Li₂⁵⁺ along a magnetic field of 2.4e8 T

Nuclei of charges 3 and 3 are fixed on the z axis at −0.15 and 0.15, at distances r₁ and r₂ from the electron. In atomic units the nonrelativistic electron has H = ½(p + A)² − 500 − 3/r₁ − 3/r₂, with A = 500(−y, x, 0), so B = 1000, and the lowest Landau level is at 0. In the 3D continuum, enclose E, the lowest level with L_z = −3.

Bounds, including those on constants and percentages, are rounded outwards (lower ones down, upper ones up), as are the least and greatest depths. Gaps and percentages come from the printed numbers.

A share 0.033 of p²/2 holds the united charge's level n = 4 at −1.125/0.033, and lowers the Landau level by 2000(1 − √0.967) ≈ 33.3, so E ≥ −67.4.

The Landau level n costs 1000n. Let Vₙ(z) be the attraction's element between levels 0 and n. A unit charge at the origin has V₀ = √500·[(15 − 18ζ² + 12ζ⁴ − 8ζ⁶)g + 30ζ − 16ζ³ + 8ζ⁵]/48, with ζ = √500·|z| and g = √π exp(ζ²) erfc ζ. That peaks at (5/16)√(500π) ≤ 12.39, where (Vₙ/V₀)² = 1/16, 9/640 and 5/1024 for n = 1, 2, 3, and falls as 1/|z| − 0.004/|z|³. On n ≥ 1, a computed matrix norm gives 1/r ≤ 0.43n√B, so the attraction uses at most 6·0.43/√1000 ≤ 0.082 of those levels' cost. Completing the square on them puts E between the lowest levels of the 1D wells V₀ (of all the nuclei) and
  W = V₀ + Y/0.918,  Y = Σ Vₙχₙ over all n ≥ 1.
Freezing z gives χₙ = Vₙ/(1000n), and Schur's test allows the smoothed χₙ = (1000n + ½p_z²)⁻¹Vₙ. The table's Y is summed from unrounded Vₙ.
z | axial attraction | V₀ | V₁ | V₂ | frozen Y | smoothed Y
0 | 40.0 | 34.6 | 2.12 | 0.28 | 0.0045 | 0.0052
0.15 | ∞ | 46.7 | 9.48 | 4.4 | 0.10 | 0.089
0.1725 | 143 | 44.4 | 8.26 | 3.5 | 0.076 | 0.069
0.195 | 75.4 | 40.2 | 6.04 | 2.1 | 0.039 | 0.039
0.24 | 41.0 | 31.7 | 2.83 | 0.64 | 0.0082 | 0.0092
0.33 | 22.9 | 21.1 | 0.752 | 0.073 | 5.7e-4 | 6.4e-4
0.6 | 10.7 | 10.5 | 0.0752 | 0.0015 | 5.6e-6 | 5.8e-6
1.95 | 3.10 | 3.09 | 0.00167 | 2.2e-6 | 2.8e-9 | 2.8e-9

The nodes of u″ = −q²u, q² = 2(depth + ε), count the levels below ε. Take ε = −34.9 with the frozen W's greatest depth in each step, and ε = −30.8 with V₀'s least. Start from u′(0) = 0, by symmetry, and carry q and u′/u unrounded.
z | greatest | q | final u′/u | least | q | final u′/u
0 to 0.05 | 36.5 | 1.79 | −0.160 | 34.5 | 2.72 | −0.372
0.05 to 0.08 | 39.6 | 3.07 | −0.445 | 36.4 | 3.35 | −0.717
0.08 to 0.1 | 42.3 | 3.85 | −0.749 | 39.4 | 4.15 | −1.08
0.1 to 0.13 | 46.2 | 4.75 | −1.46 | 42.1 | 4.75 | −1.82
0.13 to 0.17 | 47 | 4.92 | −2.60 | 44.8 | 5.29 | −3.19
0.17 to 0.19 | 45 | 4.49 | −3.17 | 41.1 | 4.54 | −3.85
0.19 to 0.22 | 41.3 | 3.58 | −3.93 | 35.1 | 2.93 | −4.65
0.22 to 0.25 | 35.3 | 0.894 | −4.48 | 30 | 1.26i | −5.35
0.25 to 0.3 | 30.1 | 3.10i | −5.15 | 23.7 | 3.77i | −6.31
0.3 to 0.37 | 23.9 | 4.69i | −5.62 | 18.3 | 5.00i | −8.05
Beyond 0.37 the depths 18.4 and 0 add a node if u′/u < −5.74 and −7.85. With 0 and 1 nodes in z > 0, −34.9 ≤ E ≤ −30.8.

With fine steps, and χ₁ to χ_N smoothed and used in the trial f(z)(|0⟩ + Σχₙ|n⟩):
N | lower | upper | gap/binding | seconds
0 | −33.021 | −32.985 | 0.11% | 0.4
1 | −33.0191 | −33.0110 | 0.025% | 0.5
3 | −33.0189 | −33.0134 | 0.017% | 0.5
10 | −33.0189 | −33.0136 | 0.016% | 0.5
40 | −33.0189 | −33.0136 | 0.016% | 0.5
Relative gaps use the electron's binding energy at the best upper bound, 33.0136, or about 898 eV. The adiabatic approximation, which keeps V₀ alone, has its level between −32.9868 and −32.9854. So the fine steps account for a gap of at most 0.0043%, and that approximation misses between 0.081% and 0.11% of the binding. The binding energy is overstated 2.0 times by the shared kinetic energy.

The adiabatic state has ⟨V₀⟩ ≈ 37.1 and √⟨z²⟩ ≈ 0.177 (uncertified), and rms distance from the axis √(8/1000) ≈ 0.0894.

At spacing R the nuclei repel with 9/R:
R | E from | to | total from | to
0.075 | −41.537 | −41.522 | 78.463 | 78.478
0.15 | −38.913 | −38.903 | 21.087 | 21.097
0.225 | −35.876 | −35.868 | 4.124 | 4.132
0.3 | −33.019 | −33.013 | −3.019 | −3.013
0.45 | −28.478 | −28.473 | −8.478 | −8.473
0.6 | −25.403 | −25.398 | −10.403 | −10.398
1.2 | −20.757 | −20.753 | −13.257 | −13.253
These points don't bracket a minimum. A lone Li²⁺ with L_z = −3 has its lowest level between −18.061 and −18.057, below every total here.